The anatomy of a DQG certificate for triplet BP at 2.5 Å, (6e, 7o)

The bond is stretched from 1.74 to 2.5 Å. H is the Coulomb Hamiltonian of 6 electrons in the 7 natural orbitals of a ³A₂ CASSCF/cc-pVDZ solution, with 7 inner orbitals (5 a₁, 1 b₁, 1 b₂) kept full. This finite model is defined by its integrals in double precision, and its lower bounds say nothing about the continuum.

Orbitals (C2v labels; main atomic weights):
1 (a₁): σ; P 3p 44%, B 2s 41%
2 (a₁): σ on B; B 2s 54%, B 2p 30%
3 (b₁), 4 (b₂): P 3pπ
5 (a₁): σ*; B 2p 54%, P 3p 38%
6 (b₁), 7 (b₂): B 2pπ

The determinant Φ with occupations |2211000⟩ and unpaired spins up lies at −365.2384 hartree. E is H's lowest triplet eigenvalue, in millihartree (mEh) from there, and −E will be called the correlation energy. Which spin and symmetry blocks of the D, Q and G conditions carry the lower bound, and which squares hold its slack?

Energy bounds are rounded outwards (lower ones down, upper ones up). The gaps and percentages that follow come from the printed numbers, except the channels' shares in Φ and Ψ, which are rounded to add up to 100%.

⟨H⟩ is linear in the one- and two-electron density matrices (the moments), so its minimum under conditions that every state obeys is a lower bound, here certified in interval arithmetic. The minimizing moments are called the optimum. With annihilators a, occupations n = a†a and their total N, ⟨B†B⟩ ≥ 0 for any linear combination B of monomials aa (D), a†a† (Q) or a†a (G). For aaa (T1) or a†aa (T2), the three-electron terms cancel in ⟨B†B + BB†⟩ ≥ 0. T2′ is ⟨B†B + CC†⟩ ≥ 0, where C is of type a†aa and B adds single annihilators to it. The moments are averaged over the triplet (Φ's and Ψ's below, too), and obey the sum rules ⟨S²⟩ = 2 and ⟨X(N − 6)⟩ = 0 for X = 1 or a†a. So the 6 electrons form 5 singlet and 10 triplet pairs, and the 8 holes 9 and 19. The singlet operators are P(p,q) = (a_p↑a_q↓ + a_q↑a_p↓)/√2, P(p,p) = a_p↑a_p↓ and C(p,q) = (a†_p↑a_q↑ + a†_p↓a_q↓)/√2, and the triplets are represented by R(p,q) = a_p↑a_q↑ and M(p,q) = a†_p↑a_q↓. Each condition thus splits into a singlet and a triplet channel, which are matrices with a row for each operator.

Full CI (148 ³A₂ functions) gives a state Ψ with the leading weights |2211000⟩ 0.873, |2011020⟩ 0.021, |2011002⟩ 0.021, |0211200⟩ 0.014, |2011200⟩ 0.011, |1111200⟩ 0.011 and occupations 1.921, 1.846, 0.997, 0.997, 0.104, 0.067, 0.067. Ψ proves E ≤ −70.709 and is numerically exact, so a lower bound's gap to that is its own slack. DQG gives E ≥ −93.2 in 0.08 s, a gap of 22.491 mEh, or 32% of the correlation energy.

The multipliers found write H − L = Σ w B†B, with L the bound and w ≥ 0 in mEh, up to the sum rules and the spin average. So in Φ the squares add up to −L = 93.2 mEh. These are the largest, with the leading terms of each normalized B (all such details are uncertified).
block | terms of B that annihilate Φ | its other terms | w | ⟨B†B⟩ in Φ | product
G singlet A₁ | 0.38 C(2,5) − 0.37 C(1,5) − 0.36 C(6,6) + … | 0.31 C(3,3) + 0.31 C(4,4) − 0.28 C(2,2) − 0.11 C(5,1) + 0.10 C(5,2) + … | 851 | 0.027 | 23.0
Q singlet A₁ | 0.57 P†(1,2) + 0.56 P†(2,2) + 0.47 P†(1,1) + … | 0.17 P†(6,6) + 0.17 P†(7,7) + 0.10 P†(5,5) − 0.05 P†(3,6) − 0.05 P†(4,7) | 254 | 0.074 | 18.8
D singlet A₁ | 0.60 P(6,6) + 0.60 P(7,7) + 0.38 P(5,5) + … | 0.29 P(2,2) + 0.13 P(1,2) + 0.11 P(1,1) | 143 | 0.11 | 15.7
G singlet B₁ | 0.78 C(2,6) + 0.56 C(1,6) − 0.15 C(1,3) + … | 0.19 C(6,2) + 0.10 C(6,1) − 0.07 C(3,1) + … | 154 | 0.049 | 7.55
That is 70% of the sum.

In Ψ they add up to the gap, and the bound would be exact if every B annihilated Ψ. These are the largest there.
block | terms of B that annihilate Φ | its other terms | w | ⟨B†B⟩ in Ψ | product
G singlet A₁ | 0.38 C(2,5) − 0.37 C(1,5) − 0.36 C(6,6) + … | 0.31 C(3,3) + 0.31 C(4,4) − 0.28 C(2,2) − 0.11 C(5,1) + 0.10 C(5,2) + … | 851 | 0.0034 | 2.89
G singlet A₁ | 0.66 C(1,5) − 0.42 C(1,2) + 0.35 C(2,5) + … | 0.28 C(1,1) − 0.18 C(2,2) + 0.11 C(5,1) − 0.11 C(3,3) − 0.11 C(4,4) + … | 167 | 0.014 | 2.34
Q singlet A₁ | 0.57 P†(1,2) + 0.56 P†(2,2) + 0.47 P†(1,1) + … | 0.17 P†(6,6) + 0.17 P†(7,7) + 0.10 P†(5,5) − 0.05 P†(3,6) − 0.05 P†(4,7) | 254 | 0.0076 | 1.93
D triplet A₁ | 0.79 R(1,5) − 0.56 R(2,5) − 0.18 R(3,6) + … | none above 0.01 | 171 | 0.0094 | 1.61
That is 39% of the sum.

Each channel's share of those two sums, over all its squares before rounding, and the bound without it:
channel | rows | in Φ | in Ψ | E ≥ without it | factor on the gap
D singlet | 28 | 20% | 10% | −112.9 | ×1.88
D triplet | 21 | < 1% | 9% | −94.8 | ×1.07
Q singlet | 28 | 22% | 13% | −102.9 | ×1.43
Q triplet | 21 | < 1% | < 1% | −93.2 | ×1.00
G singlet | 49 | 50% | 53% | −950 | ×39.1
G triplet | 49 | 8% | 15% | −113.6 | ×1.91

Without the G singlet, the optimum violates G, for example on orbitals 1 [σ], 2 [σ on B], 3 [P 3pπ] and 7 [B 2pπ]. Take B₁ = n₃↑, B₂ = n₇↓ and B₃ = a†₁↑a₂↑.
rounded mean of | Ψ | optimum
B₁†B₁ = n₃↑ | 0.499 | 0.525
B₂†B₂ = n₇↓ | 0.034 | 0.422
B₃†B₃ = (1−n₁↑)n₂↑ = n₂↑ − n₁↑n₂↑ | 0.036 | 0.220
B₁†B₂ = n₃↑n₇↓ | 0.016 | 0.395
B₁†B₃ = n₃↑a†₁↑a₂↑ | 0.000 | 0.238
B₂†B₃ = n₇↓a†₁↑a₂↑ | −0.011 | −0.137
For B = B₁ − B₂ − B₃, the last column gives ⟨B†B⟩ = 0.525 + 0.422 + 0.220 − 2×0.395 − 2×0.238 − 2×0.137 = −0.373, against 0.515 in Ψ.

Without the G triplet, the optimum violates G, for example on orbitals 1 [σ] and 2 [σ on B]. Take B₁ = a†₂↑a₂↓ and B₂ = a†₁↑a₂↓.
rounded mean of | Ψ | optimum
B₁†B₁ = (1−n₂↑)n₂↓ = n₂↓ − n₂↑n₂↓ | 0.021 | 0.079
B₂†B₂ = (1−n₁↑)n₂↓ = n₂↓ − n₁↑n₂↓ | 0.023 | 0.002
B₁†B₂ = −n₂↓a†₁↑a₂↑ | −0.011 | −0.094
In the last column the cross term's size exceeds the Cauchy–Schwarz limit √(0.079×0.002) = 0.013. For B = B₁ + B₂, ⟨B†B⟩ = 0.079 + 0.002 − 2×0.094 = −0.107, against 0.022 in Ψ.

Without the D singlet, the optimum violates D, for example on orbital 7 [B 2pπ]. For B = a₇↓a₇↑, B†B = n₇↑n₇↓ has the mean 0.031 in Ψ, but −0.021 in that optimum.

Without the Q singlet, the optimum violates Q, for example on orbital 3 [P 3pπ]. For B = a†₃↑a†₃↓, B†B = (1−n₃↑)(1−n₃↓) = 1 − n₃↑ − n₃↓ + n₃↑n₃↓ has the mean 0.004 in Ψ, but −0.026 in that optimum.

Without the D triplet, the optimum violates D, for example on orbitals 1 [σ], 2 [σ on B] and 5 [σ*]. Take B₁ = a₅↑a₂↑ and B₂ = a₅↑a₁↑.
rounded mean of | Ψ | optimum
B₁†B₁ = n₂↑n₅↑ | 0.029 | 0.009
B₂†B₂ = n₁↑n₅↑ | 0.027 | 0.005
B₁†B₂ = n₅↑a†₂↑a₁↑ | 0.020 | 0.019
In the last column the cross term's size exceeds the Cauchy–Schwarz limit √(0.009×0.005) = 0.007. For B = B₁ − B₂, ⟨B†B⟩ = 0.009 + 0.005 − 2×0.019 = −0.024, against 0.016 in Ψ.

Dropping a single symmetry block of G gives these lower bounds, and factors on the gap.
symmetry | rows | singlet | triplet
A₁ | 17 | −936 (×38.5) | −112.9 (×1.88)
A₂ | 8 | −94.2 (×1.04) | −93.2 (×1.00)
B₁ | 12 | −101.8 (×1.38) | −93.3 (×1.00)
B₂ | 12 | −101.8 (×1.38) | −93.3 (×1.00)

Adding three-index channels to DQG, one at a time:
added | rows | E ≥ | gap closed | seconds
T1 doublet | 112 | −84.81 | 37% | 0.1
T1 quartet | 35 | −92.7 | 2.2% | 0.09
T2′ doublet | 350 | −72.480 | 92% | 0.6
T2′ quartet | 147 | −85.31 | 35% | 0.2
all four | 644 | −72.277 | 93% | 0.8